H in a harmonic well and in an electric field of 0.4: a two-sided bound from Temple's inequality, and the terms that raise the lower bound

An electron moves at distance r from a nucleus of charge 1 fixed at the origin. A harmonic trap centred on the origin has frequency 0.5 along z and 0 across. An electric field of 0.4 is parallel to z. E is the ground-state energy. In atomic units
  H = −∇²/2 + V, with V = −1/r + 2z/5 + z²/8.
The task is to bound E from both sides, without a basis set. Proved bounds are rounded outwards at each step, starting from unrounded values. The window and the final percentages come from the printed energies, and a number after “at most” is rounded up.

The configurations are |z| ≤ r. The lowest state is unique and has no nodes, so it is a function of r and z. With Δ = ∇²,
  |∇r|² = 1, |∇z|² = 1, ∇r·∇z = z/r, Δr = 2/r, Δz = 0.

Let E₁ be the next level among states of this form, or the start of their continuum if there is none. On these states (H − E)(H − E₁) ≥ 0, as no level lies between. For a trial state with mean ⟨H⟩ < E₁ and variance σ² = ⟨H²⟩ − ⟨H⟩², that gives
  ⟨H⟩ − σ²/(E₁ − ⟨H⟩) ≤ E ≤ ⟨H⟩ (Temple's inequality).
E₁ may be replaced by a proved lower bound that is still above ⟨H⟩, but not by a variational estimate, which is too high. So first bound E₁ from below.

Share the kinetic energy between K = −κ∇²/2 − 1/r and L = −η²∇²/2 + 2z/5 + z²/8, with κ + η² = 1.
Take K first. This is hydrogen-like, with levels −1/(2κn²), and among all states with this angular momentum about the axis there is one with n = 1 below those with n = 2. So its two lowest levels are at least K₀ = −1/(2κ) and K₁ = −1/(8κ).
Now take L. This is an oscillator with frequencies 0 across the axis and 0.5η along it, whose potential is lowest at −0.32. Motion across the axis is free, so the spectrum is continuous from its lowest point. So its two lowest levels are at least L₀ = 0.25η − 0.32 and L₁ = 0.25η − 0.32.
By Weyl's inequality, E₁ is at least K₁ + L₀ and at least K₀ + L₁. Scan η from 0 to 0.95 in steps of 0.05. Some of the results, including the best, are:
  η | K₁ + L₀ | K₀ + L₁
  0 | −0.445 | −0.820
  0.3 | −0.383 | −0.795
  0.6 | −0.366 | −0.952
  0.9 | −0.753 | −2.727
  0.5 | −0.362 | −0.862
The best is η = 0.5, which proves E₁ ≥ −0.362.

Another way is to use 1/r ≤ 1/ρ, where ρ is the distance from the axis. The motions along and across the axis then separate. Across it, there is a two-dimensional hydrogen-like atom, with levels −1/(2n²), and with this angular momentum the lowest two have n = 1/2 and 3/2, and are −2 and −2/9. Along it, there is an oscillator of frequency 0.5, whose two lowest levels of this symmetry are −0.07 and 0.43. Exciting one or the other gives at least −0.293 or −1.570, which proves E₁ ≥ −1.570.

The better of these is E₁ ≥ −0.362. Now take ψ = P exp(−S). For any function g,
  H(g exp(−S)) = (Wg + ∇S·∇g − Δg/2) exp(−S), with W = V + ΔS/2 − |∇S|²/2.
The variance is the mean square of Hψ/ψ − ⟨H⟩, the deviation of the local energy. Each round shows how much of it lies in a few regions, but chooses its term by scanning a fixed list of 18 terms for P and 3 for S. A constant in a denominator is tried at two values, and the better is used. Terms are ranked by the lower bound that they give. The best term, one of the next four, the one with the lowest ⟨H⟩ and a few drawn at random are shortlisted and optimized more thoroughly, and the best of them is kept. A large variational calculation, which is no part of the proof, is done first to set the regions and the constants, to measure gains and to judge when to stop.
The tables below are only computed. Those of the shortlists use unrounded values, and leave out near-ties with the best. For each state that is kept, P is optimized again after S is rounded, and ⟨H⟩ and σ² are enclosed by quadrature with rigorous error bounds.

Start with S = 1.15r and P = 1. The local energy is
  W = 0.15/r − 0.66125 + 0.4z + 0.125z²,
so its mean and variance follow from those of its terms, which are shown rounded:
  term | mean | covariances with the terms so far
  1/r | 1.15000 | 1.323
  z | 0.000000 | 0.000, 0.7561
  z² | 0.75614 | −0.435, 0.000, 2.001
Then ⟨H⟩ ≈ −0.39423 and σ² ≤ 0.166. Temple's correction is at most 0.166/0.0322 ≤ 5.16, which proves −5.56 ≤ E ≤ −0.3942.

Round 1. Of four regions, which may overlap, those with the most variance are:
  region | probability | share of σ² | mean deviation there
  r < 0.6 | 16% | 13% | 0.17
  r > 3 | 3% | 21% | 0.3
  z > 0.5 | 25% | 55% | 0.45
With S = αr, some shortlisted terms for P have these values of ∇S·∇g − Δg/2:
  g = z/(3 + r): αz/(r(3 + r)) + 2z/(r(3 + r)²) − αz/(3 + r)² − z/(3 + r)³
  g = r²: 2αr − 3
  g = r²z²: −r² − 7z² + 4αrz²
  g = z: αz/r
  g = z²/r: −1/r + 2z²/r³ + αz²/r²
  g = 1/(10 + r²): 3/(10 + r²)² − 2αr/(10 + r²)² − 4r²/(10 + r²)³
With all the parameters optimized again for each shortlisted term:
  term | its coefficient | ⟨H⟩ | σ² | lower bound
  z in S | 0.32 | −0.5085 | 0.0462 | −0.824
  z/(3 + r) in P | −1.7 | −0.5208 | 0.0363 | −0.750
  r² in P | −0.038 | −0.3995 | 0.125 | −3.73
  r²z² in P | −0.0018 | −0.3997 | 0.150 | −4.38
  z in P | −0.32 | −0.5193 | 0.0259 | −0.684
  z²/r in P | −0.14 | −0.4039 | 0.147 | −3.92
  1/(10 + r²) in P | −49 | −0.3988 | 0.115 | −3.52
Keep z in P, although z/(3 + r) in P gives a lower ⟨H⟩. Rounded, S = 1.04r and P = 1 − 0.3z.
Then ⟨H⟩ ≈ −0.5175 and σ² ≤ 0.0263. Temple's correction is at most 0.0263/0.155 ≤ 0.170, which proves −0.688 ≤ E ≤ −0.517.

Round 2. Of four regions, which may overlap, those with the most variance are:
  region | probability | share of σ² | mean deviation there
  r > 3 | 7% | 41% | 0.03
  z < −2 | 7% | 20% | 0.01
  z > 0.5 | 12% | 44% | 0.21
With S = αr, some shortlisted terms for P have these values of ∇S·∇g − Δg/2:
  g = z³: 3αz³/r − 3z
  g = z⁴: 4αz⁴/r − 6z²
  g = z³/r: −3z/r + 3z³/r³ + 2αz³/r²
  g = rz: 2αz − 2z/r
  g = r²z: 3αrz − 5z
With all the parameters optimized again for each shortlisted term:
  term | its coefficient | ⟨H⟩ | σ² | lower bound
  r² in P | 0.012 | −0.5227 | 0.0240 | −0.672
  z³ in P | 0.0075 | −0.5293 | 0.0134 | −0.610
  z⁴ in P | 0.00050 | −0.5208 | 0.0237 | −0.670
  z³/r in P | 0.048 | −0.5302 | 0.0144 | −0.616
  rz in P | 0.033 | −0.5251 | 0.0201 | −0.648
  r²z in P | 0.0053 | −0.5264 | 0.0169 | −0.629
Keep z³ in P, although z³/r in P gives a lower ⟨H⟩. Rounded, S = r and P = 1 − 0.4z + 0.0075z³.
Then ⟨H⟩ ≈ −0.53001 and σ² ≤ 0.0137. Temple's correction is at most 0.0137/0.168 ≤ 0.0816, which proves −0.6117 ≤ E ≤ −0.5300.

Round 3. Of four regions, which may overlap, those with the most variance are:
  region | probability | share of σ² | mean deviation there
  r > 3 | 8% | 48% | 0.03
  z < −2 | 9% | 27% | 0.03
  z > 0.5 | 9% | 29% | 0.07
With S = αr, some shortlisted terms for P have these values of ∇S·∇g − Δg/2:
  g = 1/(1 + r − z): 1/(r(1 + r − z)²) − α/(1 + r − z)² + αz/(r(1 + r − z)²) − 2/(1 + r − z)³ + 2z/(r(1 + r − z)³)
  g = z²: 2αz²/r − 1
With all the parameters optimized again for each shortlisted term:
  term | its coefficient | ⟨H⟩ | σ² | lower bound
  1/(1 + r − z) in P | 0.047 | −0.5300 | 0.0128 | −0.606
  z² in S | 0.026 | −0.5304 | 0.0101 | −0.590
  z⁴ in P | −0.00054 | −0.5308 | 0.0113 | −0.598
  r² in S | 0.022 | −0.5286 | 0.0106 | −0.592
  z² in P | −0.0097 | −0.5287 | 0.0130 | −0.607
Keep z² in S, although z⁴ in P gives a lower ⟨H⟩. Rounded, S = 0.98r + 0.03z² and P = 1 − 0.4z + 0.009z³.
Then ⟨H⟩ ≈ −0.53009 and σ² ≤ 0.0103. Temple's correction is at most 0.0103/0.168 ≤ 0.0614, which proves −0.5915 ≤ E ≤ −0.5300.

Round 4. Of four regions, which may overlap, those with the most variance are:
  region | probability | share of σ² | mean deviation there
  r < 0.6 | 11% | 24% | 0.03
  r > 3 | 7% | 18% | −0.04
  z > 0.5 | 9% | 21% | 0.05
With S = αr + βz², some shortlisted terms for P have these values of ∇S·∇g − Δg/2:
  g = 1/(3 + r): 1/(r(3 + r)²) − α/(3 + r)² − 2βz²/(r(3 + r)²) − 1/(3 + r)³
  g = rz: −2z/r + 2αz + 2βrz + 2βz³/r
  g = z/(1 + r): αz/(r(1 + r)) + 2βz/(1 + r) + 2z/(r(1 + r)²) − αz/(1 + r)² − 2βz³/(r(1 + r)²) − z/(1 + r)³
With all the parameters optimized again for each shortlisted term:
  term | its coefficient | ⟨H⟩ | σ² | lower bound
  1/(3 + r) in P | 2.5 | −0.53145 | 0.00788 | −0.5780
  1/(1 + r − z) in P | 0.15 | −0.53317 | 0.00605 | −0.5685
  rz in P | −0.048 | −0.53043 | 0.00762 | −0.5757
  z/(1 + r) in P | 0.27 | −0.53120 | 0.00611 | −0.5673
Keep z/(1 + r) in P, although 1/(1 + r − z) in P gives a lower ⟨H⟩. Rounded, S = 0.99r + 0.03z² and P = 1 − 0.5z + 0.013z³ + 0.27z/(1 + r).
Then ⟨H⟩ ≈ −0.53084 and σ² ≤ 0.00624. Temple's correction is at most 0.00624/0.168 ≤ 0.0372, which proves −0.5681 ≤ E ≤ −0.5308.

Round 5. Of four regions, which may overlap, those with the most variance are:
  region | probability | share of σ² | mean deviation there
  r > 3 | 7% | 31% | −0.05
  z < −2 | 6% | 16% | −0.10
  z > 0.5 | 9% | 27% | 0.07
With S = αr + βz², some shortlisted terms for P have these values of ∇S·∇g − Δg/2:
  g = z³/r: −3z/r + 3z³/r³ + 2αz³/r² + 6βz³/r − 2βz⁵/r³
  g = z²: −1 + 2αz²/r + 4βz²
  g = z⁴: −6z² + 4αz⁴/r + 8βz⁴
With all the parameters optimized again for each shortlisted term:
  term | its coefficient | ⟨H⟩ | σ² | lower bound
  1/(1 + r − z) in P | 0.068 | −0.53238 | 0.00563 | −0.5654
  z³/r in P | 0.020 | −0.53178 | 0.00578 | −0.5658
  z² in P | 0.12 | −0.53644 | 0.00215 | −0.5488
  z⁴ in P | −0.00092 | −0.53167 | 0.00533 | −0.5631
Keep z² in P. Rounded, S = 0.99r + 0.09z² and P = 1 − 0.63z − 0.013z³ + 0.4z/(1 + r) + 0.12z².
Then ⟨H⟩ ≈ −0.53641 and σ² ≤ 0.00222. Temple's correction is at most 0.00222/0.174 ≤ 0.0128, which proves −0.5493 ≤ E ≤ −0.5364.

Round 6. Of four regions, which may overlap, those with the most variance are:
  region | probability | share of σ² | mean deviation there
  r < 0.6 | 10% | 21% | −0.004
  r > 3 | 8% | 29% | −0.041
  z < −2 | 8% | 23% | −0.052
With S = αr + βz², some shortlisted terms for P have these values of ∇S·∇g − Δg/2:
  g = z²/(3 + r): −1/(3 + r) + 2αz²/(r(3 + r)) + 4βz²/(3 + r) + 3z²/(r(3 + r)²) − αz²/(3 + r)² − 2βz⁴/(r(3 + r)²) − z²/(3 + r)³
  g = r²: −3 + 2αr + 4βz²
  g = z/(3 + r): αz/(r(3 + r)) + 2βz/(3 + r) + 2z/(r(3 + r)²) − αz/(3 + r)² − 2βz³/(r(3 + r)²) − z/(3 + r)³
  g = r²z: −5z + 3αrz + 2βr²z + 4βz³
With all the parameters optimized again for each shortlisted term:
  term | its coefficient | ⟨H⟩ | σ² | lower bound
  z²/(3 + r) in P | −0.34 | −0.53698 | 0.00184 | −0.5475
  r² in P | −0.0033 | −0.53627 | 0.00215 | −0.5486
  1/(5 + r − z) in P | 8.8 | −0.53774 | 9.47×10⁻⁴ | −0.5431
  1/(3 + r) in P | 3.9 | −0.53760 | 9.49×10⁻⁴ | −0.5430
  z/(3 + r) in P | 2.4 | −0.53702 | 0.00117 | −0.5437
  r²z in P | −0.0032 | −0.53656 | 0.00203 | −0.5482
Keep 1/(3 + r) in P, although 1/(5 + r − z) in P gives a lower ⟨H⟩. Rounded, S = 0.83r + 0.12z² and P = 1 − 1.15z − 0.034z³ + 0.5z/(1 + r) + 0.29z² + 4/(3 + r).
Then ⟨H⟩ ≈ −0.537586 and σ² ≤ 9.62×10⁻⁴. Temple's correction is at most 9.62×10⁻⁴/0.175 ≤ 0.00550, which proves −0.54309 ≤ E ≤ −0.53758.

Round 7. Of four regions, which may overlap, those with the most variance are:
  region | probability | share of σ² | mean deviation there
  r > 3 | 11% | 30% | 0.017
  z < −2 | 10% | 27% | −0.018
  z > 0.5 | 7% | 23% | −0.006
With S = αr + βz², some shortlisted terms for P have these values of ∇S·∇g − Δg/2:
  g = r: −1/r + α + 2βz²/r
With all the parameters optimized again for each shortlisted term:
  term | its coefficient | ⟨H⟩ | σ² | lower bound
  r in P | −0.059 | −0.537834 | 7.82×10⁻⁴ | −0.54228
  r² in S | 0.026 | −0.537915 | 4.34×10⁻⁴ | −0.54038
  z⁴ in P | 0.011 | −0.537847 | 5.52×10⁻⁴ | −0.54099
  z in S | 0.15 | −0.537738 | 7.81×10⁻⁴ | −0.54218
  1/(1 + r − z) in P | −0.21 | −0.537899 | 6.36×10⁻⁴ | −0.54151
Keep r² in S. Rounded, S = 0.73r + 0.11z² + 0.025r² and P = 1 − 2.4z − 0.071z³ + 0.68z/(1 + r) + 0.65z² + 15/(3 + r).
Then ⟨H⟩ ≈ −0.537927 and σ² ≤ 4.40×10⁻⁴. Temple's correction is at most 4.40×10⁻⁴/0.175 ≤ 0.00252, which proves −0.54045 ≤ E ≤ −0.53792.
Only seven rounds were planned, so stop here.

The window is 0.0025 wide. The large variational calculation gives E ≈ −0.53826 and E₁ ≤ −0.2 (computed). So 87% of the window lies below E, and a better bound on E₁ could cut Temple's correction by at most 48%.